Building Bazley's bound for ¹Σ⁺, ³Σ⁺ and ³Π in BeHeH⁵⁺ (line with spacings R and 2R, R = 1 bohr)

Two electrons move in the continuum around fixed nuclei: He, Be and H lie on a line in that order, with spacings R and 2R, where R = 1. In atomic units Ĥ = h₁ + h₂ + 1/r₁₂, with h = −∇²/2 − 2/r_He − 4/r_Be − 1/r_H. Energies omit the nuclear repulsion, 8/1 + 4/2 + 2/3 ≈ 10.667. The point group is C∞v, of whose rotations about the z axis only multiples of 45° are used to sort the states. In each of the sectors ¹Σ⁺ (totally symmetric), ³Σ⁺ and ³Π (transforming like x), the levels are E₀ ≤ E₁ ≤ …, with each multiplet counted once. Which configurations carry the lower bound on E₀?

Bounds are rounded outwards (lower ones down, upper ones up). Gaps and percentages come from the printed numbers.

The states of h below −1.98 are counted by the eigenvalues above 1 of its Birman–Schwinger kernel. Expanding that in 1518 Sturmians, with a bound on the rest, shows that eigenvalue number 15 is at most 0.947, so there are only 14: 6×σ + 3×π + δ. Gaussian orbitals |i⟩ approximate those, and 3×σ + 2×π more, marked °, allow for correlation. Bounds on their residuals prove h ≥ Σ eᵢ|i⟩⟨i| − 1.98(1 − P), where P projects on all 21. These are the main ones used below, with their radius about the centre of charge, their mean inverse distance from each kind of centre (which shows where they sit) and their e:

orbital | √⟨r²⟩ | ⟨1/r_He⟩ | ⟨1/r_Be⟩ | ⟨1/r_H⟩ | e
1σ | 0.441 | 1.06 | 3.96 | 0.49 | −10.541
2σ | 1.10 | 2.30 | 1.25 | 0.36 | −5.746
1π | 1.15 | 0.87 | 1.15 | 0.44 | −4.031
3σ | 1.42 | 0.57 | 1.07 | 0.76 | −3.808
4σ | 1.8 | 0.75 | 0.72 | 0.76 | −2.858
5σ | 2.1 | 0.82 | 0.74 | 0.43 | −2.523
2π | 1.8 | 0.69 | 0.67 | 0.47 | −2.479
6σ | 2.4 | 0.57 | 0.66 | 0.71 | −2.204
3π | 2.5 | 0.49 | 0.60 | 0.38 | −2.098
7σ° | 1.4 | 2.74 | 1.63 | 0.40 | −1.211
8σ° | 1.5 | 1.08 | 1.93 | 0.46 | −0.658
5π° | 1.5 | 0.81 | 1.88 | 0.44 | −0.317
9σ° | 1.5 | 1.38 | 2.94 | 0.50 | −0.094

Without repulsion a configuration has its bare energy, the sum of its e. A state with an electron outside P is only known to lie above −10.541 − 1.98 = −12.521, a ceiling on every bound from these orbitals. Bazley's projection restores part of the repulsion: by Cauchy–Schwarz, 1/r₁₂ is at least the operator that is (Q r₁₂ Q)⁻¹ on a set Q of configurations and 0 elsewhere, so that replacement lowers every level. A bound is set either by an eigenvalue of the matrix inside Q or by something left outside. Q starts from the lowest configuration. Each later step adds the lowest one outside if that holds the bound down, and otherwise the one that gains most at that step. The first few give a certificate: with their bare energies D on a diagonal and a rounded matrix M ≥ Q r₁₂ Q, completing squares in D + M⁻¹ − x leaves as many negative ones as there are eigenvalues below x. That is done with the exact M⁻¹ and shown rounded, without terms under 0.0005, and rounding M and x can leave it a little below the table's row for the same configurations. The conclusions use each table's last row, and not these short certificates.

¹Σ⁺ has 9·10/2 (σ⊗σ) + 5·6/2 (π⊗π) + 1·2/2 (δ⊗δ) = 61 configurations. From above, 256 correlated Gaussians give −18.7727, which leaves 2.3093 to recover from bare (1σ)².

added to Q | its bare energy | bound set by | E₀ ≥ | recovered
(1σ)² | −10.541 − 10.541 = −21.082 | Q's matrix | −19.280 | 78.0%
1σ 3σ | −10.541 − 3.808 = −14.349 | Q's matrix | −19.241 | 79.7%
1σ 2σ | −10.541 − 5.746 = −16.287 | Q's matrix | −19.209 | 81.1%
1σ 9σ° | −10.541 − 0.094 = −10.635 | Q's matrix | −19.172 | 82.7%
1σ 6σ | −10.541 − 2.204 = −12.745 | Q's matrix | −19.130 | 84.5%
1σ 7σ° | −10.541 − 1.211 = −11.752 | Q's matrix | −19.099 | 85.9%
1σ 4σ | −10.541 − 2.858 = −13.399 | Q's matrix | −19.086 | 86.4%
all 61 |  | Q's matrix | −18.977 | 91.2%

For the first three, with x = −19.21:

rows of M | rows of M⁻¹, to four decimals | diagonal of D + M⁻¹ − x
0.555  −0.136  −0.119 | 1.8897  0.1775  0.2070 | 0.0177
−0.136  1.378  0.060 | 0.1775  0.7442  −0.0227 | 5.6052
−0.119  0.060  1.035 | 0.2070  −0.0227  0.9913 | 3.9143

The quadratic form is about 5.605(v₂ + 0.032v₁ − 0.004v₃)² + 3.914(v₃ + 0.053v₁)² + 0.0010v₁². Outside Q nothing is below 1σ 4σ at −13.399, so E₀ ≥ −19.21, against the table's −19.209.

³Σ⁺ has 9·8/2 (σ⊗σ) + 5·4/2 (π⊗π) = 46 configurations. From above, 256 correlated Gaussians give −15.3000, which leaves 0.9870 to recover from bare 1σ 2σ.

added to Q | its bare energy | bound set by | E₀ ≥ | recovered
1σ 2σ | −10.541 − 5.746 = −16.287 | Q's matrix | −15.405 | 89.4%
1σ 5σ | −10.541 − 2.523 = −13.064 | Q's matrix | −15.387 | 91.2%
1σ 8σ° | −10.541 − 0.658 = −11.199 | Q's matrix | −15.368 | 93.1%
2σ 3σ | −5.746 − 3.808 = −9.554 | Q's matrix | −15.361 | 93.8%
2σ 8σ° | −5.746 − 0.658 = −6.404 | Q's matrix | −15.354 | 94.5%
2σ 5σ | −5.746 − 2.523 = −8.269 | Q's matrix | −15.347 | 95.2%
1σ 9σ° | −10.541 − 0.094 = −10.635 | Q's matrix | −15.344 | 95.5%
all 46 |  | Q's matrix | −15.320 | 98.0%

For the first three, with x = −15.369:

rows of M | rows of M⁻¹, to four decimals | diagonal of D + M⁻¹ − x
1.134  −0.233  −0.126 | 0.9307  0.1525  0.1580 | 0.0127
−0.233  1.986  −0.544 | 0.1525  0.5956  0.2709 | 2.9006
−0.126  −0.544  1.267 | 0.1580  0.2709  0.9213 | 5.0913

The quadratic form is about 5.091(v₃ + 0.031v₁ + 0.053v₂)² + 2.886(v₂ + 0.050v₁)² + 0.0006v₁². Outside Q nothing is below 1σ 3σ at −14.349, so E₀ ≥ −15.369, against the table's −15.368.

³Π has 9·5 (σ⊗π) + 5·1 (π⊗δ) = 50 configurations. From above, 256 correlated Gaussians give −13.6065, which leaves 0.9655 to recover from bare 1σ 1π.

added to Q | its bare energy | bound set by | E₀ ≥ | recovered
1σ 1π | −10.541 − 4.031 = −14.572 | Q's matrix | −13.719 | 88.3%
1σ 3π | −10.541 − 2.098 = −12.639 | Q's matrix | −13.694 | 90.9%
1σ 5π° | −10.541 − 0.317 = −10.858 | Q's matrix | −13.668 | 93.6%
1π 3σ | −4.031 − 3.808 = −7.839 | Q's matrix | −13.663 | 94.1%
3σ 5π° | −3.808 − 0.317 = −4.125 | Q's matrix | −13.661 | 94.4%
1π 4σ | −4.031 − 2.858 = −6.889 | Q's matrix | −13.659 | 94.6%
3σ 3π | −3.808 − 2.098 = −5.906 | Q's matrix | −13.657 | 94.8%
all 50 |  | Q's matrix | −13.629 | 97.7%

For the first three, with x = −13.669:

rows of M | rows of M⁻¹, to four decimals | diagonal of D + M⁻¹ − x
1.172  −0.328  −0.163 | 0.9336  0.1833  0.2093 | 0.0306
−0.328  2.336  −0.583 | 0.1833  0.5211  0.2695 | 1.5511
−0.163  −0.583  1.238 | 0.2093  0.2695  0.9622 | 3.7732

The quadratic form is about 3.773(v₃ + 0.055v₁ + 0.071v₂)² + 1.532(v₂ + 0.110v₁)² + 0.0005v₁². Outside Q nothing is below 1σ 2π at −13.020, so E₀ ≥ −13.669, against the table's −13.668.

Taking out of the full Q every configuration with an orbital of one symmetry lowers the bounds by:

orbitals | ¹Σ⁺ | ³Σ⁺ | ³Π
σ | 2.105 (to bare (1σ)²) | 0.967 (to bare 1σ 2σ) | 0.943 (to bare 1σ 1π)
π | 0.049 | 0.007 | 0.943 (to bare 1σ 1π)
δ | under 0.001 | unused | 0.004

The full bounds took 28 s. In the vector that attains each (uncertified), the slack comes from the projected repulsion and from replacing h by e. Those two parts reach from the unrounded bound up to that vector's own true energy, and so need not add up to the gap to the Gaussians' upper bound. That gap is also given relative to the ionization energy (the ion's ground energy, from a separate trial function, less this level's upper bound: −10.540 + 18.772 = 8.232 for ¹Σ⁺, −10.540 + 15.300 = 4.760 for ³Σ⁺, −10.540 + 13.606 = 3.066 for ³Π).

sector | leading weights | true − projected repulsion | ⟨h₁ + h₂⟩ − bare | gap
¹Σ⁺ | (1σ)² 0.987, 1σ 2σ 0.0056, 1σ 3σ 0.0031 | 2.2308 − 2.0185 = 0.2123 | 0.0129 | 0.2043 (2.5%)
³Σ⁺ | 1σ 2σ 0.994, 1σ 5σ 0.0030, 1σ 8σ° 0.00094 | 0.9617 − 0.9459 = 0.0158 | 0.0078 | 0.0200 (0.42%)
³Π | 1σ 1π 0.981, 1σ 3π 0.014, 1σ 5π° 0.0026 | 0.9205 − 0.8991 = 0.0214 | 0.0085 | 0.0225 (0.73%)